Quantum Max Cut on a graph with 11 vertices and 20 edges

On 11 qubits, hᵢⱼ = (1 − SWAPᵢⱼ)/2 projects on a singlet. Bound the top eigenvalue λ of Σ hᵢⱼ over the 20 edges 1–2, 1–4, 1–9, 2–3, 2–5, 2–11, 3–4, 3–7, 4–5, 4–11, 5–6, 6–7, 6–8, 6–9, 7–8, 7–10, 8–9, 8–10, 9–10, 10–11.

Bounds are rounded outwards (lower ones down, upper ones up). Percentages come from the printed bounds, and the share of λ that the matching achieves is rounded down.

Any state's score bounds λ from below. A maximum cut, {1,3,5,6,8,10,11} | {2,4,7,9}, misses 5–6, 6–8, 8–10, 10–11, and scores 16/2 as a product state. Singlets on the matching 2–11, 3–7, 4–5, 6–8, 9–10 leave 1/4 on the other edges, and score 5 + 15/4 = 8.75.

From above, a star of d edges has Σh ≤ (d+1)/2, so the positive parts of 2⟨h⟩ − 1 form a fractional matching. Its dual, yᵢ + yⱼ ≥ 1 with y = 1/2 on every vertex, gives λ ≤ (20 + 5.5)/2 = 12.75.

Squares of Hermitian operators are nonnegative, and expand by h² = h and {hᵢⱼ, hᵢₖ} = (hᵢⱼ + hᵢₖ − hⱼₖ)/2. Images are under the 16 symmetries generated by (5 11)(6 10), (2 4), (1 3)(7 9) and (1 5)(3 11)(6 9)(7 10).
  (2 − (h₁,₂ + h₁,₄ + h₁,₉))² = 4 − 2(h₁,₂ + h₁,₄ + h₁,₉) − 0.5(h₂,₄ + h₂,₉ + h₄,₉), weight 45, 4 images
  (5 − 2(h₁,₂ + h₂,₃ + h₂,₅ + h₂,₁₁))² = 25 − 10(h₁,₂ + h₂,₃ + h₂,₅ + h₂,₁₁) − 2(h₁,₃ + h₁,₅ + h₁,₁₁ + h₃,₅ + h₃,₁₁ + h₅,₁₁), weight 9, 2 images
  (5 − 2(h₁,₉ + h₆,₉ + h₉,₁₀) − 3h₈,₉)² = 25 − 9(h₁,₉ + h₆,₉ + h₉,₁₀) − 12h₈,₉ − 2(h₁,₆ + h₁,₁₀ + h₆,₁₀) − 3(h₁,₈ + h₆,₈ + h₈,₁₀), weight 10, 4 images
The weighted sum is ≥ 0, with constant 4×45×4 + 2×9×25 + 4×10×25 = 2170. Dropping non-edges, each coefficient of −h should reach 180:
  8 edges like 1–2: 45×2 + 9×10 = 180
  1–9, 3–7, 5–6, 10–11: 45×2 + 10×9 = 180
  6–7, 6–9, 7–10, 9–10: 2×10×9 = 180
  6–8, 7–8, 8–9, 8–10: 2×10×3 + 10×12 = 180
So λ ≤ 2170/180 < 12.0556.

Diagonalization certifies 10.84632 ≤ λ ≤ 10.84633. Measured from the lower end, the stars are 18% off and these squares 11%. At level k of a hierarchy, a semidefinite program finds the best sum of squares of degree-k polynomials in Paulis or swaps:
  Pauli level 1 (13 moments): λ ≤ 15.9585, 47% off
  swap level 1 (138 moments): λ ≤ 11.2560, 3.8% off
  Pauli level 2 (138 moments, 0.1 s): λ ≤ 10.9710, 1.1% off
  swap level 1 plus products of two edges (491 moments, 0.8 s): λ ≤ 10.84724, 0.0085% off

Uncertified ⟨h⟩ at swap level 1 (in brackets, the top eigenstate), for one edge of each symmetry class: 0.59 (0.60) on 1–2, 0.67 (0.54) on 1–9, 0.48 (0.52) on 6–7, 0.48 (0.46) on 6–8. The relaxation puts 17.733 on the 55 pairs within {1…11}, where a total spin ≥ 1/2 allows (11 − 1)(11 + 3)/8 = 17.5. That constraint alone gives 11.1887, closing 16% of the gap.

Total spin 11/2 scores 0. For each lower total spin S, the top eigenvalue, and its bound from swap level 1 with ⟨hS²⟩ = S(S+1)⟨h⟩ imposed:
  S = 9/2, irrep [10,1], dimension 11 − 1 = 10: x/2 ≈ 3.259, where x³ − 13x² + 49x − 44 = 0; bound 3.402
  S = 7/2, irrep [9,2], dimension 55 − 11 = 44: 6.225; bound 6.449
  S = 5/2, irrep [8,3], dimension 165 − 55 = 110: 8.369; bound 8.736
  S = 3/2, irrep [7,4], dimension 330 − 165 = 165: 10.160; bound 10.355
  S = 1/2, irrep [6,5], dimension 462 − 330 = 132: 10.846; bound 11.171
Only S = 1/2 has a bound reaching λ.

By the printed squares alone, the matching achieves 8.75/12.0556 ≥ 72.5% of λ.